Zero-point isotope shift between ¹²¹Sb¹⁴N and ¹²³Sb¹⁴N

The ¹Σ⁺ state of ¹²¹Sb¹⁴N, not rotating, is modelled in cm⁻¹ on the whole line by

H = −4.849249 d²/dx² + V, V = 38230y² + 1600y³ − 700y⁴ − 1300y⁵, y = 1 − e⁻ˣ < 1.

Here x = 1.9(r − 1.856) for a bond length r in Å, and the reduced mass 12.54958 u gives the kinetic coefficient K = 4.849249. V was fitted to CCSD(T)/def2-TZVPP energies from 1.63 to 2.10 Å (rms error 1 cm⁻¹ about its unrounded minimum) and made to keep a single well outside that range; the rounded numbers define H.

For ¹²³Sb¹⁴N (reduced mass 12.57082 u) V is the same and K = 4.841056. With E(K) the lowest eigenvalue, bound Δ = E(4.849249) − E(4.841056), and the rms spread of r in ¹²¹Sb¹⁴N. All claims are about this model, not about experiment.

Bounds, including derived ones and any figure marked "at least", are rounded outwards (lower ones down, upper ones up). Percentages of Δ come from the printed bounds, and ⟨V⟩ is the printed upper bound less the kinetic energy.

Sturm's theorem gives V ≥ 37192(y + 0.00034)² − 0.16, a Morse curve, so at each K used below

E(K) ≥ 1.00034√(37192K) − K/4 − 0.16.

This is 423.45 for ¹²¹Sb¹⁴N and 423.09 for ¹²³Sb¹⁴N. The state exp(−px − be⁻ˣ) has kinetic energy Kp/2. For ¹²¹Sb¹⁴N, p = 88.33 and b = 88.8 give 214.16708 and ⟨V⟩ ≈ 215.16728, so E ≤ 429.33436, with energy variance 2.830. For ¹²³Sb¹⁴N, p = 88.33 and b = 88.8 give 213.80524 and ⟨V⟩ ≈ 215.16728, so E ≤ 428.97252, with energy variance 2.613. From V ≥ 37000y², the next levels are at least 1259.8 and 1258.7. Temple's inequality subtracts 2.830/830.47 and 2.613/829.73, leaving the lower bounds 429.33095 and 428.96936.

Subtracting gives −6 ≤ Δ ≤ 7 with the Morse bound, which does not even fix the sign. But H is linear in K, so E(K) is concave, and the slope Δ/0.008193 lies between those of chords reaching a distance h further out on either side, to fictitious masses. Errors in E are then multiplied by 0.008193/h, while curvature costs more as h grows. With h = 2, the Morse formula gives E(6.849249) ≥ 503.01 and E(2.841056) ≥ 324.3, so

(503.01 − 429.33436)/2 ≤ Δ/0.008193 ≤ (428.97252 − 324.3)/2, or 0.30 ≤ Δ ≤ 0.43.

The table repeats this with three grades of bound on E, each also calculated at the fictitious masses. The last multiplies the trial state by a sextic in y (5 ms per mass), which gives [429.3333021, 429.3333023] and [428.9715002, 428.9715003] for the two real ones.

Δ from | Morse | Temple | Temple, 7 functions
subtraction | [−6, 7] | [0.3584, 0.3650] | [0.3618018, 0.3618021]
h = 2 | [0.30, 0.43] | [0.330, 0.411] | [0.330, 0.411]
h = 0.7 | [0.27, 0.44] | [0.349, 0.377] | [0.349, 0.377]
h = 0.2 | [0.11, 0.61] | [0.3578, 0.3660] | [0.3579, 0.3658]
h = 0.05 | [−0.7, 1.4] | [0.3601, 0.3635] | [0.3607, 0.3630]
h = 0.01 | [−4.5, 5.2] | [0.3586, 0.3651] | [0.36146, 0.36215]

With the Morse bound, chords at h = 2 narrow the width from 3590% of Δ to 36%. With Temple's, chords at h = 0.05 narrow the width from 1.8% of Δ to 0.94%. With 7 functions, subtraction (8.3×10⁻⁵% of Δ) beats the best chords (0.19%, at h = 0.01). The table's best ends give 0.3618018 ≤ Δ ≤ 0.3618021 cm⁻¹. The harmonic rule √38230·(√4.849249 − √4.841056) = 0.3638827 is too high by at least 0.0020; less the Morse term 0.008193/4 it is 0.3618345, too high by at least 3.2×10⁻⁵.

The slope dE/dK is ⟨−d²/dx²⟩. Chords to K = 4.849249 ± 0.005, with 11 functions, put it between 44.1296 and 44.1526, so Heisenberg's inequality gives Var x ≥ 1/(4·44.1526). In the other direction, the sum rule Σₙ(Eₙ − E₀)|x₀ₙ|² = 4.849249 gives Var x ≤ 4.849249/(E₁ − E₀). From V ≥ 37300(y + 0.002)² − 6, E₂ ≥ 2094, and Lehmann's method with 10 functions proves E₁ − E₀ ≥ 851.733. Dividing by the scale 1.9 Å⁻¹, the rms spread of r in ¹²¹Sb¹⁴N lies in [3.960, 3.972] pm. A grid solution has 3.966 pm, with 0.53% of the sum rule beyond n = 1 (both uncertified). The harmonic value 3.9496 pm is too low by at least 0.010 pm.

Gaps and ratios use the printed bounds unless stated. Intermediate decimals and uncertified values are each rounded from full precision.